Delsarte–Yudin bounds for 72 particles on the sphere S⁸ with the Coulomb repulsion 1/r

N = 72 classical particles lie on the unit sphere in ℝ⁹, and r is the chord between two. The energy E sums 1/r over all 2556 pairs, and E₀ is its minimum.

Bounds are rounded outwards (lower ones down, upper ones up). Gaps come from the printed bounds.

With t = x·y = 1 − r²/2, a pair has f(t) = 1/(2 − 2t)^(1/2). The zonal polynomials of S⁸ are P₁ = t, P₂ = (9t² − 1)/8, P₃ = (11t³ − 3t)/8, P₄ = (143t⁴ − 66t² + 3)/80, P₅ = (39t⁵ − 26t³ + 3t)/16, … By the addition theorem, each structure factor S_k = 1 + (1/36) Σ_pairs P_k(t) is a sum of squares. For h = Σ c_k P_k,
E = 2592 c₀ − 36 h(1) + Σ_pairs (f − h) + 36 Σ_(k≥1) c_k S_k,
so E₀ ≥ 2592 c₀ − 36 h(1) if h ≤ f and c₁, c₂, … ≥ 0.

Where should h touch f? The uniform moments are ⟨t^j⟩ = 0, 1/9, 0, 1/33, 0, … If S₁ to S_m vanished, a particle's 71 partners would have Σ t^j = 72⟨t^j⟩ − 1 = −1, 7, −1, 13/11, −1, … up to j = m. Rule m, the Gauss or Radau quadrature for these sums, puts w partners at each root t of a polynomial. As f's derivatives are nonnegative, its Hermite interpolant there is an h ≤ f. Each has c_k ≥ 0, and proves E₀ ≥ 36 Σ w f. The last column is the rule's own 1 + Σ w P_(m+1)(t), which no real configuration can make negative. All entries are calculated from the unrounded t and w.
m | polynomial | t (w) | f(t) | lower bound | S_(m+1)
1 | 71t + 1 | −0.014 (71) | 0.7022 | 1794.7 | −7.9
2 | (t + 1)(35t − 3) | −1 (6.53), 3/35 (64.47) | 0.5000, 0.7395 | 1833.9 | −7.5
3 | 31t² + 4t − 3 | −0.382 (29.86), 0.253 (41.14) | 0.6014, 0.8182 | 1858.33 | −0.67
4 | (t + 1)(33t² + 2t − 3) | −1 (0.57), −1/3 (32.4), 3/11 (38.03) | 0.5000, 0.6124, 0.8292 | 1859.695 | 0.86
At m = 5, 11t³ + 22t² + t − 2 has a root outside (−1, 1). Rule 4 has S₆ = 2.7, S₇ = 0.14, S₈ = 0.98, S₉ = 0.57, S₁₀ = 1.8, and nothing negative up to k = 18, so by duality those degrees add nothing.

For an explicit h of degree 4, round the nodes to −1, −0.3, −0.3, 0.3, 0.3 (doubled where h is tangent). Calculated unrounded and shown to 6 decimals, f's divided differences are
order 0: 0.5, 0.620174, 0.620174, 0.845154, 0.845154
order 1: 0.171677, 0.238528, 0.374968, 0.603682
order 2: 0.095502, 0.227399, 0.38119
order 3: 0.101459, 0.256319
order 4: 0.119123
h = 0.5 + 0.171677(t + 1) + 0.095502(t + 1)(t + 0.3) + 0.101459(t + 1)(t + 0.3)² + 0.119123(t + 1)(t + 0.3)²(t − 0.3)
= 0.706242 + 0.351899t + 0.282852t² + 0.256319t³ + 0.119123t⁴
= 0.74128 + 0.421804 P₁ + 0.300295 P₂ + 0.186413 P₃ + 0.066642 P₄.
Here f − h = (t + 1)(t + 0.3)²(t − 0.3)² f⁽⁵⁾(ξ)/120 ≥ 0, h(1) = 1.7164 and E₀ ≥ 1859.60.

The best of 1000 numerical descents has, numerically, 2 kinds of site (48 + 24), with t from −0.99 to 0.401. Its verified energy gives 1859.695 ≤ E₀ ≤ 1860.521. Random positions average 1906.57, so the correlation energy (the amount that the upper bound saves) is 46.05. Relative to the correlation energy, the gap is 143% at degree 1, 58% at 2, 4.8% at 3 and 1.8% at 4.

Of the remaining gap of 0.826, Σ (f − h) supplies 64.6% (all shares are uncertified, and from unrounded values). Here the trial's pairs are assigned to the relaxed optimum's nearest shell in t:
r | partners, relaxed | partners, trial | share of gap
1.206 | 38.0 | 37 | 31.5%
1.633 | 32.4 | 33.67 | 32.6%
2.000 | 0.57 | 0.33 | 0.5%
The S_k supply 35.4%. Forbidding P_k at degree 4 adds the last column to the relative gap. A 0 means zero within the solvers' tolerance.
k | c_k | relaxed S_k | trial S_k | share of gap | loss
1 | 0.419 | 0 | 0 | 0% | 830%
2 | 0.295 | 0 | 0.00074 | 1.0% | 141%
3 | 0.176 | 0 | 0.00084 | 0.6% | 56%
4 | 0.0596 | 0 | 0.13 | 33.8% | 3.0%

No slack term can exceed the gap, so a ground state has every r ≥ 0.42 (by interval bounds on the last f − h; the trial's least is 1.095) and S₁ ≤ 0.826/(36c₁) ≤ 0.055, or |Σx| ≤ 2.0.